A one-dimensional complex A₂BC with contact forces

The real line holds two bosons A of mass 2 and charge −1, one particle B of mass 1 and charge −1 and one particle C of mass 2 and charge 6. H = Σpᵢ²/2mᵢ + Σgᵢⱼδ(xᵢ − xⱼ) over six pairs (ħ = 1), with the charges' products g(AA) = 1, g(AB) = 1, g(AC) = −6 and g(BC) = −6. Is A₂BC stable, and where is the bottom E of its spectrum?

Decimal bounds, including those on the margin of stability, are rounded outwards (lower ones down, upper ones up). Percentages come from the printed bounds.

A pair of reduced mass μ has the cusp exp(−κ|x|), with κ = −μg: κ(AA) = −1 × 1 = −1, κ(AB) = −1 × 2/3 = −2/3, κ(AC) = 6 × 1 = 6 and κ(BC) = 6 × 2/3 = 4. So AC is bound at −½ × 6 × 6 = −18 and BC is bound at −½ × 4 × 6 = −12.

Hall–Post: the internal kinetic energy is the sum of the pairs' relative ones with weights (mᵢ + mⱼ)/7, and each weight divides that pair's energy. Dropping the AA and AB repulsion leaves E ≥ −2 × 18/(4/7) − 12/(3/7) = −91.

Barta: E is at least the least Hψ/ψ of any positive ψ. The product ψ of the six cusps cancels every δ, and decays in each gap at the rate a = Σκ of the pairs spanning it. With vᵢ = −∂ᵢ ln ψ/mᵢ, the six orderings up to reflection have
ordering | a | v | Hψ/ψ = −Σ½mv² | probability, rounded to sum to 1
AABC | 13/3, 32/3, 16 | −13/6, −19/6, −16/3, 8 | −169/36 − 361/36 − 128/9 − 64 = −1673/18 | 0.0439
AACB | 13/3, 32/3, 8/3 | −13/6, −19/6, 4, 8/3 | −169/36 − 361/36 − 16 − 32/9 = −617/18 | 0.2636
ABAC | 13/3, 25/3, 16 | −13/6, −4, −23/6, 8 | −169/36 − 8 − 529/36 − 64 = −1645/18 | 0.0562
ABCA | 13/3, 25/3, 13/3 | −13/6, −4, 2, 13/6 | −169/36 − 8 − 4 − 169/36 = −385/18 | 0.2076
ACAB | 13/3, 25/3, 8/3 | −13/6, −2, 17/6, 8/3 | −169/36 − 4 − 289/36 − 32/9 = −365/18 | 0.3373
BAAC | 8/3, 25/3, 16 | −8/3, −17/6, −23/6, 8 | −32/9 − 289/36 − 529/36 − 64 = −1625/18 | 0.0914
The least value, in AABC, proves E ≥ −1673/18 ≥ −92.9445. The probabilities go as 1/Πa, and averaging with their unrounded values gives E ≤ −37.7835.

The v need not be a gradient. Squaring ∂ᵢ + mᵢvᵢ proves E ≥ −max Σ½mv² whenever the separation speeds of two neighbours, before and after their exchange, add up to at least −2g: −2 for AA, −2 for AB, 12 for AC and 12 for BC. The optimum rounds to this, with v reversed and negated in mirror images.
ordering | v | Σ½mv²
AABC | −1.08, −2.08, −4.55, 5.42 | 45.22045
AACB | −2.55, −3.55, 3.39, 5.42 | 45.2853
ABAC | −1.35, −3.14, −2.67, 5.6 | 45.2412
ABCA | −3.12, −5.05, 0.95, 4.68 | 45.29055
ACAB | −4.63, −1.17, 3.89, 3.82 | 45.2341
BAAC | −1.69, −1.9, −2.9, 5.64 | 45.25765
In ACAB, for instance, AC has 3.46 + 8.54 = 12 with CAAB, CA has 5.06 + 6.94 = 12 with AACB and AB has −0.07 − 1.93 = −2 with ACBA. Hence E ≥ −45.29055.

For an upper bound, let the rate in a gap depend freely on the two groups that it separates: a = 6.3 for A–ABC, 3.7 for B–A₂C, 13.6 for C–A₂B, 11.2 for A₂–BC and 9.6 for AB–AC.
ordering | probability, rounded to sum to 1 | v | Σ½mv² | contacts Σga
AABC | 0.0683 | −3.15, −2.45, −2.4, 6.8 | 65.05 | 6.3 + 11.2 − 81.6 = −64.1
AACB | 0.2512 | −3.15, −2.45, 3.75, 3.7 | 36.83 | 6.3 − 67.2 − 22.2 = −83.1
ABAC | 0.0797 | −3.15, −3.3, −2, 6.8 | 65.61 | 6.3 + 9.6 − 81.6 = −65.7
ABCA | 0.1721 | −3.15, −3.3, 1.65, 3.15 | 28.01 | 6.3 − 57.6 − 37.8 = −89.1
ACAB | 0.2930 | −3.15, −1.65, 2.95, 3.7 | 28.19 | −37.8 − 57.6 + 3.7 = −91.7
BAAC | 0.1357 | −3.7, −2.95, −2, 6.8 | 65.79 | 3.7 + 9.6 − 81.6 = −68.3
The unrounded entries give E ≤ −41.0236, and sums of 3, 8 and 24 such functions, with identical particles told apart and then symmetrized, give −41.5981, −42.1543 and −42.3112 (1.3 s).

Against E ≤ −42.3112, relative gaps are 115% for Hall–Post, 120% for Barta and 7.0% for the unrounded v, whose bound is −45.2569 (10 ms). Dropping the AA repulsion lowers that to −47.997. Dropping the AB repulsion lowers that to −49.648. Uncertified, the optimum's multipliers (and the trial state) give probability 0.229 (0.274) to ACAB, 0.218 (0.239) to AACB and 0.140 (0.161) to ABCA, the trial state's three likeliest orderings, while ⟨δ⟩ is 2.37 (3.05) for AA, 1.88 (2.25) for AB, 6.08 (5.84) for AC and 3.94 (3.66) for BC.

The same bound on the fragments gives thresholds of at least −35.7537 for B + A₂C, at least −29.0487 for A + ABC, −18 for AB + AC, −12 for A₂ + BC and 0 for C + A₂B. So A₂BC is stable, by at least 6.5575, or about 15% of |E|.